Grand potential of free fermions on a three-dimensional net with coordination 4 and 7 at T = 1/2

The infinite net has sites A, B and C in each cell (r₁,r₂,r₃). The bonds are A–A(0,0,1), A–B, A–B(0,−1,0), A–B(0,0,−1), A–C(−1,−1,0), A–C(−1,0,−1), B–B(0,0,1), B–C, B–C(0,−1,0) and their translates, where a bare letter means cell 0. Spinless fermions hop with the one-particle matrix h, whose elements are −1 on every bond, at zero chemical potential. With Boltzmann's constant 1, bound W = −T ln 2 − Ω, where Ω is the grand potential per site.

Bounds are rounded outwards (lower ones down, upper ones up), and the gaps between them come from the printed numbers. The factor by which the site weights grow is rounded up to a multiple of 1/2.

Over h's eigenvalues ε, Ω = ⟨ε⟩/2 − T⟨ln 2cosh(ε/2T)⟩. So W is the mean of g(x) = (1/2) ln cosh(√x) over the spectrum of x = h². As a sum of T ln(1 + x/ν²) over Matsubara frequencies ν, g has derivatives of alternating sign. The absolute entries of h map the site weights (3, 3, 2) to (19, 19, 12), at most 13/2 times as much, so x ≤ 169/4.

Summing the squares in a row of hᵏ gives the diagonal of h²ᵏ.
At A and B, h²: 7×1² = 7; h⁴: 7² + 9×2² + 18×1² = 103; h⁶: 17² + 4×16² + 2×11² + 6² + 4×5² + 5×4² + 16×3² + 28×2² + 18×1² = 2045.
At C, h²: 4×1² = 4; h⁴: 4² + 2×2² + 20×1² = 44; h⁶: 4×11² + 6×4² + 6×3² + 28×2² + 30×1² = 776; h⁸: 44² + 2×38² + 8×25² + 2×24² + 4×22² + 2×20² + 4×18² + 4×11² + 8×8² + 6×7² + 6×6² + 20×5² + 18×4² + 24×3² + 32×2² + 22×1² = 17668.

For k = 0, 1, …, the moments mₖ = ⟨xᵏ⟩ begin 1, 6, 250/3, 1622, 38350, 3085258/3, 89859586/3, 921703782. The means of (169/4 − x)xᵏ begin 145/4, 1021/6, 11393/6, 60359/2, 3551209/6, 26995043/2.

A Gauss, Radau or Lobatto rule replaces the spectrum by a few weighted nodes with the same moments up to order K, fixing none, one or both ends of x's range as nodes. The others are the roots of a polynomial that is orthogonal under the weight which vanishes at those ends. The rule integrates a Hermite interpolant of g, whose remainder has one sign, so rules with a node at 0 give lower bounds and the others upper bounds.
K = 1: Lobatto gives (145/169) g(0) + (24/169) g(169/4), so W ≥ 0.412.
   Gauss gives g(6), so W ≤ 0.882.
K = 2: Radau gives (71/125) g(0) + (54/125) g(125/9), so W ≥ 0.655.
   Radau gives 0.9652 g(2042/435) + 0.034768 g(169/4) ≈ 0.7174 + 0.1009, so W ≤ 0.819.
K = 3: Lobatto gives 0.4970 g(0) + 0.49048 g(11.159) + 0.01247 g(169/4) ≈ 0 + 0.6495 + 0.0362, so W ≥ 0.685.
   Gauss, from the roots of 213x² − 5049x + 12544, gives 0.82396 g(2.8199) + 0.17604 g(20.884) ≈ 0.4203 + 0.3412, so W ≤ 0.762.
K = 4: Radau, from the roots of 196x² − 6675x + 39723, gives 0.4029 g(0) + 0.521513 g(7.68534) + 0.0755379 g(26.3708) ≈ 0 + 0.54316 + 0.16777, so W ≥ 0.710.
   Radau, from the roots of x² − 19.3321x + 38.3684, gives 0.75664 g(2.2455) + 0.23769 g(17.087) + 0.005671 g(169/4) ≈ 0.3231 + 0.4089 + 0.0165, so W ≤ 0.749.
K = 5: Lobatto, from the roots of x² − 28.373x + 139.25, gives 0.3601 g(0) + 0.5193 g(6.312) + 0.1176 g(22.06) + 0.003037 g(169/4) ≈ 0 + 0.474 + 0.235 + 0.009, so W ≥ 0.718.
   Gauss, from the roots of 384152x³ − 17163951x² + 174597699x − 240351488, gives 0.66070 g(1.6275) + 0.30353 g(12.641) + 0.03577 g(30.41) ≈ 0.21726 + 0.43452 + 0.08623, so W ≤ 0.739.

Gaps are relative to the last row's midpoint, W ≈ 0.731, and some odd K are skipped.
K | W ≥ | W ≤ | gap/W
6 | 0.7253 | 0.7354 | 1.4%
7 | 0.7274 | 0.7330 | 0.77%
8 | 0.7291 | 0.7322 | 0.42%
10 | 0.73013 | 0.73105 | 0.13%
12 | 0.73041 | 0.73072 | 0.042%
14 | 0.730507 | 0.730603 | 0.013%
These rules and 14 exact moments took 0.4 s. The high-temperature series begins 3/2 − 125/36 + 811/45 − 65195/504 ≈ −113.3, with growing terms. Over a range of T, K = 8 gives:
T | W ≥ | W ≤
2 | 0.333143 | 0.333144
1 | 0.537305 | 0.537363
1/2 | 0.7291 | 0.7322
1/4 | 0.856 | 0.875
1/8 | 0.923 | 0.959

The derivatives of ½√x tanh(√x/2T) and of √x alternate too. At K = 14, the first gives the energy −0.97250 ≤ ⟨H − μN⟩ ≤ −0.97175 per site, hence for the entropy s = (⟨H − μN⟩ − Ω)/T, 0.2091 ≤ s ≤ 0.2109. The second gives −1.035 ≤ Ω ≤ −1.014 at T = 0.